LiH³⁺ at a bond length of 0.25: a lower bound from the local energy, built term by term

An electron moves around two fixed nuclei on the z axis: A, of charge 3, at z = −0.125, and B, of charge 1, at z = 0.125. Its distances are a from A and b from B. E is the ground-state energy. In atomic units, without the constant Coulomb energy between A and B,
  H = −∇²/2 + V, with V = −3/a − 1/b.
A large variational calculation gives E ≈ −7.20074 (computed), and the continuum starts at 0. The task is to prove a lower bound without a basis set.

The configurations are |a − b| ≤ 0.25 ≤ a + b. Let c = (a² + b² − 0.0625)/(2ab), the cosine of the angle between the directions to A and B. The lowest state is unique and has no nodes, so it is a function of a and b. With Δ = ∇²,
  |∇a|² = 1, |∇b|² = 1, ∇a·∇b = c, Δa = 2/a, Δb = 2/b.

The local energy of φ = exp(−S) is
  W = Hφ/φ = V + ΔS/2 − |∇S|²/2.
For any state ψ of this form, integration by parts gives ⟨ψ|H − W|ψ⟩ = ∫|∇ψ − ψ∇φ/φ|²/2 ≥ 0, so E ≥ inf W (Barta's inequality). Here S must be finite inside the region. It may have cusps, but no kink across a surface, which would add a delta function to W. W is concave in the coefficients of S, so optimizing them is a convex problem with one constraint for each configuration, and only a few constraints are active. Adding a multiple of f to S changes W at the rate Δf/2 − ∇S·∇f. It can raise the best bound by at most its coefficient times the sum of these rates, weighted by the active constraints' Lagrange multipliers. Limits are for ε → 0⁺. Where W diverges, the constraint is that its leading coefficient is not negative, and the rates are those of that coefficient. The rates use the printed coefficients. Multipliers and optimized values are only computed. The multipliers add up to 1, apart from those where W diverges, and negligible ones are left out. “Proved” means that W ≥ the bound, with its denominators cleared, was verified rigorously for all configurations by Bernstein subdivision. Proved bounds are rounded down, and the gaps and their percentages come from the bounds and E as printed.

Start with S = αa + βb, for which
  W = (α − 3)/a + (β − 1)/b − α²/2 − β²/2 − αβc.
With β = 1 and α = 3, E ≥ −8 is proved, which leaves a gap of 0.80 to the computed E.
At the optimum, the active constraints are:
  (1) a = 0.5, b = 0.75 (on the axis, on the side of A): W = −α²/2 − αβ − β²/2 + 2α + 4β/3 − 22/3, multiplier 1
  (2) a = 0.25 + ε, b = ε (at B): εW → β − 1, multiplier 2.7
  (3) a = ε, b = 0.25 + ε (at A): εW → α − 3, multiplier 2
Constraint (1) lies on a = b − 0.25, where
  W = (β − 1)/b − (α + β)²/2 + 4(α − 3)/(4b − 1).

Each new term comes from a scan of simple ones, with constants sized from the variational wave function. Every candidate in turn is added, with all the coefficients roughly optimized, and one is picked by how much of the gap it closes, with a penalty for a long Δf. The other candidates shown are sampled afterwards, favouring those that gain, but leaving out any that beat it or nearly tie. Pairs of the candidates shown are tried too, though some may be skipped. A pair is kept only if it looks clearly better than those tried that include the term picked and have no tiny coefficient. The search also tries dropping a term that it added earlier, or changing any constant in it. These tries are reported only when they are adopted.

Round 1. About 50 candidates are tried for a term γf, including these:
  f = (a − b)², Δf = 12 − 4a/b − 4b/a − 4c.
  f = ln(0.05 + (a − b)²), Δf = 4(a − b)/(a(0.05 + (a − b)²)) − 4(a − b)/(b(0.05 + (a − b)²)) + 4(1 − c)/(0.05 + (a − b)²) + 8(a − b)²(c − 1)/(0.05 + (a − b)²)².
  f = a/(0.2 + b), Δf = 2/(a(0.2 + b)) − 2a/(b(0.2 + b)²) − 2c/(0.2 + b)² + 2a/(0.2 + b)³.
  f = a/(a + b), Δf = 2/(a(a + b)) − 2(2 + c)/(a + b)² − 2a/(b(a + b)²) + 4a(1 + c)/(a + b)³.
  f = ln(0.75 + a − b), Δf = 2/(a(0.75 + a − b)) − 2/(b(0.75 + a − b)) + 2(c − 1)/(0.75 + a − b)².
With all the coefficients optimized again:
  f | rates at (1), (2), (3) | weighted sum | best γ | bound
  (a − b)² | −0.33, −0.5, −0.5 | −2.7 | −0.45 | −7.36
  ln(0.05 + (a − b)²) | −3.0, −4.4, −4.4 | −24 | −0.036 | −7.49
  a/(0.2 + b) | −1.2, −6.3, 2.2 | −14 | no gain (meaning under about 1% of what is left to gain)
  a/(a + b) | −0.36, −4, 4 | −3.2 | no gain
  ln(0.75 + a − b) | 1.3, −1, 2 | 2.6 | 0.48 | −7.45
Keep (a − b)², so that S = αa + βb + γ(a − b)².
With γ = −0.45, β = 0.84 and α = 2.88, E ≥ −7.362 is proved, which leaves a gap of 0.16.
At the optimum, the active constraints are:
  (1) a = 0.259, b = 0.378 (on the side of A): multiplier 0.82
  (2) a = 0.44, b = 0.19 (on the axis, on the side of B): multiplier 0.18
Constraint (2) lies on a = 0.25 + b, where
  W = (2β − γ − 2)/(2b) − (α + β)²/2 + 2(2α + γ − 6)/(1 + 4b).

Round 2. About 45 candidates are tried for a term δf, including these:
  f = a²/(0.5 + a), Δf = 6/(0.5 + a) − 6a/(0.5 + a)² + 2a²/(0.5 + a)³.
  f = ab/(1 + a + b), Δf = 2a/(b(1 + a + b)) + 2b/(a(1 + a + b)) + 2c/(1 + a + b) − 2a(2 + c)/(1 + a + b)² − 2b(2 + c)/(1 + a + b)² + 4ab(1 + c)/(1 + a + b)³.
  f = 1/(a + b), Δf = −1/(8ab(a + b)³).
  f = ln(0.3 + a + b), Δf = 2/(a(0.3 + a + b)) + 2/(b(0.3 + a + b)) − 2(1 + c)/(0.3 + a + b)².
  f = ln(3 + a + b), Δf = 2/(a(3 + a + b)) + 2/(b(3 + a + b)) − 2(1 + c)/(3 + a + b)².
With all the coefficients optimized again:
  f | rates at (1), (2) | weighted sum | best δ | bound
  a²/(0.5 + a) | 0.75, −0.74 | 0.48 | 0.20 | −7.284
  ab/(1 + a + b) | 0.14, 0.46 | 0.20 | 0.55 | −7.259
  1/(a + b) | 14, 16 | 14 | 0.0041 | −7.305
  ln(0.3 + a + b) | −2.0, −2.2 | −2.0 | −0.055 | −7.247
  ln(3 + a + b) | −0.14, −0.13 | −0.14 | −0.22 | −7.330
Keep ln(0.3 + a + b), so that S = αa + βb + γ(a − b)² + δ ln(0.3 + a + b).
With δ = −0.055, γ = −0.44, β = 0.885 and α = 2.921, E ≥ −7.249 is proved, which leaves a gap of 0.048.
At the optimum, the active constraints are:
  (1) a = 0.205, b = 0.324 (on the side of A): multiplier 0.65
  (2) a = 1/ε, b = 1/ε + 0.25 (far away, on the axis, on the side of A): W → −α²/2 − αβ − β²/2, multiplier 0.21
  (3) a = 0.39, b = 0.14 (on the axis, on the side of B): multiplier 0.14

Round 3. About 45 candidates are tried for a term ηf, including these:
  f = a²/(0.1 + a), Δf = 6/(0.1 + a) − 6a/(0.1 + a)² + 2a²/(0.1 + a)³.
  f = (a − b)⁴, Δf = 8(a − b)³/a − 8(a − b)³/b + 24(1 − c)(a − b)².
  f = 1/(a² + b²), Δf = −(1 − 8a² − 8b²)/(2(a² + b²)³).
  f = ln(0.45 + a − b), Δf = 2/(a(0.45 + a − b)) − 2/(b(0.45 + a − b)) + 2(c − 1)/(0.45 + a − b)².
  f = 1/(a + b).
  f = ln(0.02 + (a − b)²), Δf = 4(a − b)/(a(0.02 + (a − b)²)) − 4(a − b)/(b(0.02 + (a − b)²)) + 4(1 − c)/(0.02 + (a − b)²) + 8(a − b)²(c − 1)/(0.02 + (a − b)²)².
  f = (a − b)⁶, Δf = 12(a − b)⁵/a − 12(a − b)⁵/b + 60(1 − c)(a − b)⁴.
With all the coefficients optimized again:
  f | rates at (1), (2), (3) | weighted sum | best η | bound
  a²/(0.1 + a) | 1.66, −3.81, −0.978 | 0.14 | 0.048 | −7.241
  (a − b)⁴ | 0.0553, 0, −0.286 | −0.0041 | −0.33 | −7.246
  1/(a² + b²) | 160, 0, 150 | 130 | 0.000029 | −7.244
  ln(0.45 + a − b) | −0.38, 0, −6.5 | −1.2 | −0.023 | −7.226
  1/(a + b) | 15, 0, 18 | 12 | 0.00042 | −7.242
  ln(0.02 + (a − b)²) | −3.1, 0, −28 | −5.9 | −0.0013 | −7.240
  (a − b)⁶ | 0.0020, 0, −0.027 | −0.0025 | −2.9 | −7.241
Keep ln(0.45 + a − b), so that S = αa + βb + γ(a − b)² + δ ln(0.3 + a + b) + η ln(0.45 + a − b).
With η = −0.022, δ = −0.057, γ = −0.495, β = 0.83 and α = 2.9716, E ≥ −7.227 is proved, which leaves a gap of 0.026.
At the optimum, the active constraints are:
  (1) a = 0.23, b = 0.3 (on the side of A): multiplier 0.58
  (2) a = 1/ε, b = 1/ε + 0.25 (far away, on the axis, on the side of A): W → −α²/2 − αβ − β²/2, multiplier 0.21
  (3) a = 0.39, b = 0.14 (on the axis, on the side of B): multiplier 0.11
  (4) a = 0.14, b = 0.39 (on the axis, on the side of A): multiplier 0.1

Round 4. About 45 candidates are tried for a term ζf, including these:
  f = 1/(a² + b²).
  f = ln(0.3 + b²), Δf = 6/(0.3 + b²) − 4b²/(0.3 + b²)².
  f = (a − b)⁴.
  f = (a − b)⁶.
With all the coefficients optimized again:
  f | rates at (1), (2), (3), (4) | weighted sum | best ζ | bound
  1/(a² + b²) | 160, 0, 150, 150 | 120 | 0.000018 | −7.2234
  ln(0.3 + b²) | 2.7, 0, 5.8, −1.2 | 2.1 | 0.0036 | −7.2211
  (a − b)⁴ | 0.024, 0, −0.29, −0.29 | −0.047 | −0.30 | −7.2153
  (a − b)⁶ | 0.00030, 0, −0.027, −0.027 | −0.0055 | −3.4 | −7.2131
Keep (a − b)⁶, so that S = αa + βb + γ(a − b)² + δ ln(0.3 + a + b) + η ln(0.45 + a − b) + ζ(a − b)⁶.
With ζ = −3.5, η = −0.03, δ = −0.0575, γ = −0.5023, β = 0.8082 and α = 2.99, E ≥ −7.2133 is proved, which leaves a gap of 0.013.
At the optimum, the active constraints are:
  (1) a = 0.24, b = 0.29 (on the side of A): multiplier 0.45
  (2) a = 1/ε, b = 1/ε + 0.25 (far away, on the axis, on the side of A): W → −α²/2 − αβ − β²/2, multiplier 0.21
  (3) a = 0.155, b = 0.375 (on the side of A): multiplier 0.18
  (4) a = 0.364, b = 0.167 (on the side of B): multiplier 0.16

Round 5. About 40 candidates are tried for a term κf, including these:
  f = ln(0.3 + a − b), Δf = 2/(a(0.3 + a − b)) − 2/(b(0.3 + a − b)) + 2(c − 1)/(0.3 + a − b)².
  f = ab/(3 + a + b), Δf = 2a/(b(3 + a + b)) + 2b/(a(3 + a + b)) + 2c/(3 + a + b) − 2a(2 + c)/(3 + a + b)² − 2b(2 + c)/(3 + a + b)² + 4ab(1 + c)/(3 + a + b)³.
  f = ab/(1 + a + b).
  f = ln(0.02 + (a − b)²).
  f = ln(0.2 + a² + b²), Δf = 5(53 + 80a² + 80b²)/(4(1 + 5a² + 5b²)²).
  f = 1/(a + b).
  f = ln(0.05 + (a − b)²).
With all the coefficients optimized again:
  f | rates at (1), (2), (3), (4) | weighted sum | best κ | bound
  ln(0.3 + a − b) | −7.70, 0, 24.7, −7.97 | −0.29 | no gain
  ab/(3 + a + b) | 0.23, −1.9, 0.44, 0.41 | −0.15 | −0.072 | −7.2059
  ab/(1 + a + b) | 0.343, −1.90, 0.794, 0.722 | 0.014 | 0.066 | −7.2124
  ln(0.02 + (a − b)²) | 31, 0, −24, −26 | 5.5 | 0.00022 | −7.2125
  ln(0.2 + a² + b²) | 5.0, 0, 2.6, 2.8 | 3.2 | 0.0024 | −7.2064
  1/(a + b) | 14, 0, 17, 17 | 12 | 0.00044 | −7.2081
  ln(0.05 + (a − b)²) | 15, 0, −16, −15 | 1.5 | 0.00099 | −7.2123
Keep ab/(3 + a + b), so that S = αa + βb + γ(a − b)² + δ ln(0.3 + a + b) + η ln(0.45 + a − b) + ζ(a − b)⁶ + κab/(3 + a + b).
With κ = −0.07, ζ = −3.5, η = −0.031, δ = −0.067, γ = −0.51, β = 0.82065 and α = 3.0075, E ≥ −7.2062 is proved, which leaves a gap of 0.0055.

In all, S = 3.0075a + 0.82065b − 0.51(a − b)² − 0.067 ln(0.3 + a + b) − 0.031 ln(0.45 + a − b) − 3.5(a − b)⁶ − 0.07ab/(3 + a + b)
gives E ≥ −7.2062. The gap is 0.68% of the first one, and 0.076% of the binding energy. Optimized, all the terms give −7.2059, and leaving out one that was added earlier would give:
  without (a − b)²: −7.41
  without ln(0.3 + a + b): −7.272
  without ln(0.45 + a − b): −7.234
  without (a − b)⁶: −7.2185